Barta bounds for the 5dσ level of ArH¹⁸⁺ at R = 0.8

An electron in ℝ³ has H = −½Δ − 18/r_A − 1/r_B in atomic units, with A and B fixed 0.8 apart. With ξ = (r_A+r_B)/0.8 and η = (r_B−r_A)/0.8, 5dσ is f(ξ)g(η), where f has 2 nodes and g has 2 nodes. We enclose its energy E without any integral.

Bounds are rounded outwards (lower ones down, upper ones up). Gaps come from the printed bounds.

For E = −(25/8)p², 2r_Ar_B(H−E) acts on fg as the sum of
X = −(ξ²−1)∂² − 2ξ∂ + p²(ξ²−1) − 15.2ξ and Y = −(1−η²)∂² + 2η∂ + p²(1−η²) − 13.6η.
X's third eigenvalue α and Y's third β grow with p and cancel at 5dσ, so α + β ≥ 0 at some p proves E ≥ −(25/8)p². Barta's inequality, applied between the nodes, keeps them within the ranges of Xf/f and Yg/g for trial functions with the right numbers of nodes. These ratios have poles unless Xf and Yg vanish at the nodes.

From below, take p = 1.5255, t = (ξ−1)/(ξ+1) in [0,1), and f = (ξ+1)^(3.982) e^(−1.5255ξ)h(t). Then Xf/f has the term (3.051×4.982 − 15.2)ξ ≥ 0.000082, and the rest is −16.1311 − 15.8563t − [t(1−t)²h″ + (1 − 0.138t − 6.964t²)h′]/h. Put h = (t−0.1989)(t−0.51095)exp(∫v dt) with v ≈ 0.5017 − 0.1381t, which makes Xf vanish at 0.1989 and 0.51095. That makes the rest
−9.6480 − 0.2898t + 0.9247t² − 0.8193t³ + 0.1768t⁴ − 0.0191t⁵,
whose turning and end values are −9.6480 at t = 0, −9.6753 at 0.21, −9.6392 at 0.73 and −9.6747 at 1. Adding the ξ term's 0.000082, α ≥ −9.676.
Put g = (η−0.3205)(η−0.8779)exp(∫v dη) with v = ℓ + (η−0.3205)(η−0.8779)(0.1555), where ℓ ≈ 2.2182 − 0.2091η has the least degree that makes Yg vanish at 0.3205 and 0.8779. Then Yg/g = 2.3272 − 13.6η − 2.3272η² − (1−η²)(4.7212 − 1.4778η + 0.8598η² − 0.1230η³ + 0.0242η⁴) + 2η(2.2620 − 0.3954η + 0.1555η²) − (−12.1604 − 7.7499η + 1.2089η² − 0.622η³), the last bracket coming from differentiating the factor (η−0.3205)(η−0.8779). That is
9.7664 + 0.1517η − 0.4655η² − 0.4219η³ + 0.8356η⁴ − 0.1230η⁵ + 0.0242η⁶,
whose turning and end values are 10.5538 at η = −1, 9.6790 at −0.44, 9.7777 at 0.14, 9.6798 at 0.75 and 9.7675 at 1. So β ≥ 9.678, α + β ≥ 0.002, and E ≥ −(25/8)(1.5255)² ≥ −7.273. Here and below, coefficients are shown rounded, but each step and value uses the exact ones.

From above, take p = 1.511, and f = (ξ+1)^(4.0297) e^(−1.511ξ)h(t). Then Xf/f has the term (3.022×5.0297 − 15.2)ξ ≤ −0.0002466, and the rest is −16.2075 − 16.2385t − [t(1−t)²h″ + (1 + 0.0154t − 7.0594t²)h′]/h. Put h = (t−0.20607)(t−0.51745)exp(∫v dt) with v ≈ 0.5399 − 0.1748t, which makes Xf vanish at 0.20607 and 0.51745. That makes the rest
−9.9621 − 0.2301t + 0.9309t² − 1.0596t³ + 0.2499t⁴ − 0.0306t⁵,
whose turning and end values are −9.9621 at t = 0, −9.9793 at 0.17, −9.9619 at 0.53 and −10.1016 at 1. Adding the ξ term's −0.0002466, α ≤ −9.962.
Put g = (η−0.3191)(η−0.8785)exp(∫v dη) with v = ℓ + (η−0.3191)(η−0.8785)(0.3173), where ℓ ≈ 2.1894 − 0.1457η has the least degree that makes Yg vanish at 0.3191 and 0.8785. Then Yg/g = 2.2831 − 13.6η − 2.2831η² − (1−η²)(4.6651 − 1.7606η + 1.7221η² − 0.3336η³ + 0.1007η⁴) + 2η(2.2783 − 0.5257η + 0.3173η²) − (−12.3321 − 7.1395η + 1.3426η² − 1.2692η³)
= 9.9501 − 0.1433η − 1.7340η² + 0.4768η³ + 1.6215η⁴ − 0.3336η⁵ + 0.1007η⁶,
whose turning and end values are 9.9383 at η = −1, 9.4900 at −0.73, 9.9530 at −0.04, 9.5085 at 0.69 and 9.9382 at 1. So β ≤ 9.954, α + β ≤ −0.008, and E ≤ −(25/8)(1.511)² ≤ −7.134.

At p = 1.5255, α's floor −9.676 becomes −10.51 with the node 0.1989 at 0.1889, −14.10 with the node 0.1989 at 0.2089, −18.61 with the node 0.51095 at 0.50095 and −10.85 with the node 0.51095 at 0.52095. At p = 1.5255, β's floor 9.678 becomes 7.42 with the node 0.3205 at 0.2705, 6.35 with the node 0.3205 at 0.3705, −2.48 with the node 0.8779 at 0.8279, −5.96 with the node 0.8779 at 0.9279 and 9.39 without the coefficient 0.1555. Without (ξ+1)^(3.982), Xf/f would fall like −12.149ξ and give no bound.

Tuning p, the nodes and the polynomials in the two exponents, of the listed degrees in t and η, gives these bounds on E. It starts from a fit to the finite-difference results below. The slack is how far the floors lie under α and β at the true p.
degrees | lower | upper | gap/(−E) | slack under α, β | time
2, 2 | −7.34 | −6.92 | 5.8% | 0.02, 0.2 | 80 ms
2, 3 | −7.28 | −7.14 | 1.9% | 0.02, 0.08 | 80 ms
3, 4 | −7.245 | −7.206 | 0.54% | 0.0006, 0.03 | 80 ms
3, 5 | −7.237 | −7.222 | 0.21% | 0.0006, 0.01 | 90 ms
4, 6 | −7.2330 | −7.2281 | 0.068% | 0.0001, 0.004 | 90 ms
5, 8 | −7.23163 | −7.23106 | 0.0079% | 3×10⁻⁶, 0.0006 | 0.1 s
6, 10 | −7.231418 | −7.231349 | 0.00095% | <10⁻⁶, 8×10⁻⁵ | 0.2 s

Finite differences, uncertified, give E ≈ −7.23138 and α = −β ≈ −9.750, with f vanishing at t ≈ 0.201 and 0.513 and g vanishing at η ≈ 0.322 and 0.878.